Is Seidl's plan optimal for five electrons with a softened Coulomb repulsion?

On a continuous line, the unit cells from x = 0 to 11 have constant densities ρ = A 0.6, B 0.7, C 0.6, D 0.3, E 0.2, F 0.2, G 0.4, H 0.6, J 0.7, K 0.5, L 0.2. Pairs at distance d repel with w = 1/√(d² + 9). V is the least mean repulsion of any plan, a joint distribution of the 5 positions with density ρ.

Bounds on V are rounded outwards (lower ones down, upper ones up), and percentages come from the printed numbers. Numbers after “at least” are rounded down, and those after “within” up, as is the constant κ.

With ∫xρ = 25.8 and ∫x²ρ ≈ 188.07, the mean d² of a pair is at most (1/2)(188.07 − 665.64/5) ≈ 27.5, which would need a fixed centre of mass. As w is falling and convex in d², V ≥ 1.655.

The running totals of ρ are 0.6, 1.3, 1.9, 2.2, 2.4, 2.6, 3, 3.6, 4.3, 4.8, 5. Seidl's plan puts particles where they reach t, t + 1, t + 2, t + 3 and t + 4, for t uniform in (0, 1), moving linearly through
t | positions | repulsion, at the unrounded positions
0 | 0, 1.57, 3.33, 7, 8.57 | 2.012
0.2 | 0.33, 1.86, 4, 7.33, 8.86 | 2.008
0.3 | 0.5, 2, 4.5, 7.5, 9 | 2.006
0.4 | 0.67, 2.17, 5, 7.67, 9.2 | 2.002
0.6 | 1, 2.5, 6, 8, 9.6 | 2.002
0.8 | 1.29, 2.83, 6.5, 8.29, 10 | 1.996
0.9 | 1.43, 3, 6.75, 8.43, 10.5 | 1.962
1 | 1.57, 3.33, 7, 8.57, 11 | 1.934
Integrating over t gives V ≤ 1.99564. The plan would be optimal if w were convex in d, but w is concave below d ≈ 2.12. The tangent at d = 3.82 stays under w down to 0, and using it on that stretch makes w convex and gives V ≥ 1.95611. The two differ because neighbours come within 1.50.

A plan on cell centres becomes a continuous one, with the same distances, when all particles slide together across their cells. This one gives V ≤ 2.0006:
probability | cells | d | repulsion, rounded
0.1 | ACDHK | 2, 3, 7, 9, 1, 5, 7, 4, 6, 2 | 1.9952
0.2 | ACEJJ | 2, 4, 8, 8, 2, 6, 6, 4, 4, 0 | 2.0203
0.1 | ACFJK | 2, 5, 8, 9, 3, 6, 7, 3, 4, 1 | 1.9393
0.1 | ACGHL | 2, 6, 7, 10, 4, 5, 8, 1, 4, 3 | 1.8940
0.1 | ADDJJ | 3, 3, 8, 8, 0, 5, 5, 5, 5, 0 | 2.0581
0.1 | BBFHK | 0, 4, 6, 8, 4, 6, 8, 2, 4, 2 | 2.0203
0.2 | BBGHK | 0, 5, 6, 8, 5, 6, 8, 1, 3, 2 | 2.0378
0.1 | BCGHL | 1, 5, 6, 9, 4, 5, 8, 1, 4, 3 | 1.9827

For a lower bound, take any plan and round each coordinate up or down at random, independently and without bias, to a mesh of spacing h. That adds a variance of h²/6 on average, so if w″ ≤ κ the repulsion rises by at most κh²/6 for each pair, or 5κh²/3 in all. Here w″ peaks at d² = 13.5, and κ = 0.0075 suffices. Whatever the plan, each cell's weight goes equally to its ends, giving node occupations m. So for any potential u on the nodes, the rounded plan costs at least the mesh bound, Σmu + min(repulsion − Σu), minimized over all their configurations. For h = 1, with an optimal u rounded:
x = 0, 1, 2, 3, 4, 5, 6, 7, 8, 9, 10, 11: m = 0.3, 0.65, 0.65, 0.45, 0.25, 0.2, 0.3, 0.5, 0.65, 0.6, 0.35, 0.1; u = 0.0783, 0.1716, 0.2463, 0.2798, 0.2752, 0.2692, 0.2824, 0.287, 0.2535, 0.1958, 0.0953, 0
Rounded down, Σmu is 1.08750 and the minimum is 0.89611, with particles at 1, 3, 6, 9 and 9.

Finer meshes, with upper bounds from sliding plans across cells of side h (the best of which stands for V in gap/V), give
h | nodes | mesh bound | 5κh²/3, rounded up | V ≥ | V ≤ | gap/V | time
1 | 12 | 1.9836 | 0.0125 | 1.9711 | 2.0006 | 1.5% | 0.04 s
1/2 | 23 | 1.9896 | 0.0032 | 1.9864 | 1.9937 | 0.37% | 0.2 s
1/4 | 45 | 1.99100 | 0.00079 | 1.99021 | 1.99201 | 0.090% | 3 s

In the finest mesh plan, particles can coincide, and the centre of mass has variance 0.17, against 0.40 in Seidl's. A particle's mean distance to its nearest neighbour, by its cell, is (uncertified)
cell | A | B | C | D | E | F | G | H | J | K | L
Seidl's plan | 1.52 | 1.55 | 1.52 | 1.86 | 2.48 | 2.33 | 1.79 | 1.54 | 1.61 | 1.59 | 2.07
mesh plan | 1.97 | 0.75 | 1.70 | 0.75 | 2.41 | 2.62 | 1.09 | 1.29 | 0.62 | 1.88 | 2.94

The best of these bounds are 1.99021 ≤ V ≤ 1.99201, so Seidl's plan is too high by at least 0.18%. Changing the range in w = 1/√(d² + s), and taking the better of the mesh h = 1/4 and the bounds from Seidl's plan:
s | V ≥ | V ≤ | Seidl's plan | which is
1 | 2.8220 | 2.8221 | 2.8221 | optimal, as the tangent at d = 1.28 leaves w unchanged at all its distances
4 | 2.3623 | 2.3656 | 2.3656 | within 0.14%, but not proved optimal
25 | 1.49154 | 1.49211 | 1.49951 | too high by at least 0.49%
81 | 0.97737 | 0.97754 | 0.98071 | too high by at least 0.32%